Do 4dπ and 4fπ cross in CaH²⁰⁺?

An electron in ℝ³ has H = −½Δ − 20/r_A − 1/r_B in atomic units, with A and B fixed R apart. In ξ = (r_A+r_B)/R and η = (r_B−r_A)/R, the level 4dπ has axial angular momentum m = 1, one node in ξ and one node in η, and 4fπ has m = 1, no node in ξ and 2 nodes in η (the names are those of the united atom). Are their energies E(R) ever equal?

Bounds are rounded outwards (lower ones down, upper ones up). The column "apart by at least" and the percentage come from the printed bounds.

4dπ starts from charge 21's 4d as −441/32 − (21/16)R². 3pπ and 4dπ never cross, so at large R they end at −200/9 (n = 3 on A) and −25/2 (n = 4 on A), 4dπ with parabolic numbers n₁ = 1, n₂ = 1. There it is about −25/2 − 1/R.
4fπ starts from charge 21's 4f as −441/32 − (21/32)R². 2pπ, 3dπ and 4fπ never cross, so at large R they end at −50 (n = 2 on A), −200/9 (n = 3 on A) and −25/2 (n = 4 on A), 4fπ with parabolic numbers n₁ = 0, n₂ = 2. There it is about −25/2 − 1/R − 3/(5R²).
These series put 4dπ lower at small R and 4fπ lower at large R.

With E = −2p²/R², 2r_Ar_B(H−E) is the sum of X = −∂(ξ²−1)∂ + 1/(ξ²−1) + p²(ξ²−1) − 21Rξ on ξ > 1 and Y = −∂(1−η²)∂ + 1/(1−η²) + p²(1−η²) − 19Rη on |η| < 1. 4dπ pairs X's second eigenvalue α with Y's second β, and 4fπ the lowest with the third. As α + β grows with p and vanishes at the level, a level is above a trial energy exactly when its α + β > 0 there. On Laguerre and Legendre series, X and Y are diagonal plus a sum of squares. Dropping the squares beyond a cut gives exact floors under α and β, and zeroing the coefficients beyond it gives ceilings.
At R = 0.15 and p = 0.394, 4dπ has α ≤ −6.1723 and β ≤ 6.1715, so α + β ≤ −0.0008; 4fπ has α ≥ −12.148 and β ≥ 12.150, so α + β ≥ 0.002. So 4dπ < −2(0.394/0.15)² < 4fπ.
At R = 0.25 and p = 0.657, 4dπ has α ≥ −6.413 and β ≥ 6.424, so α + β ≥ 0.011; 4fπ has α ≤ −12.423 and β ≤ 12.416, so α + β ≤ −0.007. So 4fπ < −2(0.657/0.25)² < 4dπ.
Hence they cross between 0.15 and 0.25. At 0.25, cuts at N Laguerre and L Legendre terms give:
N | L | 4fπ | 4dπ | apart by at least | time
3 | 4 | [−14.33, −13.77] | [−14.23, −13.69] | overlap | 10 ms
4 | 6 | [−13.8213, −13.8207] | [−13.7984, −13.7962] | 0.0223 | 10 ms
5 | 8 | [−13.8209, −13.8208] | [−13.7980, −13.7977] | 0.0228 | 10 ms

Bisecting [0.15, 0.25], with cuts that enclose each level to 1/30 of their difference before rounding:
R | 4dπ | 4fπ | lower | N, L (each the larger of the two levels')
0.2 | [−13.8031, −13.8029] | [−13.8072, −13.8070] | 4fπ | 6, 6
0.18 | [−13.80258, −13.80257] | [−13.80223, −13.80221] | 4dπ | 8, 7
0.19 | [−13.8030, −13.8029] | [−13.8046, −13.8045] | 4fπ | 7, 7
0.185 | [−13.80280, −13.80278] | [−13.80338, −13.80337] | 4fπ | 7, 7
0.182 | [−13.8026699, −13.8026696] | [−13.8026790, −13.8026788] | 4fπ | 11, 8
0.181 | [−13.80263, −13.80262] | [−13.80245, −13.80244] | 4dπ | 8, 7
0.1815 | [−13.802649, −13.802645] | [−13.802565, −13.802561] | 4dπ | 9, 7
A crossing lies in [0.1815, 0.182], a range of 0.28%. The product RE falls as R grows, by the virial theorem, so the energy there is between 0.182×(−13.803)/0.1815 ≥ −13.842 and 0.1815×(−13.802)/0.182 ≤ −13.764, using long cuts for 4dπ's floor at 0.182 and its ceiling at 0.1815.

There, uncertified, 4dπ has kinetic energy 13.811, ⟨ξ⟩ = 5.38 and ⟨η⟩ = −0.05 in its eigenfunctions of X and Y, and 4fπ has 13.845, 7.32 and −0.06, so the slopes differ by 0.034/0.182 ≈ 0.19. Both have m = 1, yet the non-crossing rule fails, because α is a further conserved quantity: about −6.24 for 4dπ and −12.2 for 4fπ.

Since RE falls, on a stretch [x, y] the difference 4dπ − 4fπ is at least (y × 4dπ's floor at y − x × 4fπ's ceiling at x)/y:
on [0.493, 0.5], (0.493×13.9 − 0.5×13.66)/0.5 ≥ 0.0454;
on [0.4863, 0.493], (0.4863×13.89 − 0.493×13.67)/0.493 ≥ 0.0312;
on [0.4799, 0.4863], (0.4799×13.89 − 0.4863×13.67)/0.4863 ≥ 0.0371;
on [0.4738, 0.4799], (0.4738×13.89 − 0.4799×13.68)/0.4799 ≥ 0.0334;
on [0.4679, 0.4738], (0.4679×13.89 − 0.4738×13.68)/0.4738 ≥ 0.0370;
on [0.4623, 0.4679], (0.4623×13.89 − 0.4679×13.69)/0.4679 ≥ 0.0337;
on [0.4569, 0.4623], (0.4569×13.89 − 0.4623×13.69)/0.4623 ≥ 0.0377;
on [0.25, 0.25001], (0.25×13.82 − 0.25001×13.798)/0.25001 ≥ 0.0214.
With 165 more such stretches, not shown, that excludes a crossing from 0.25 to 0.5.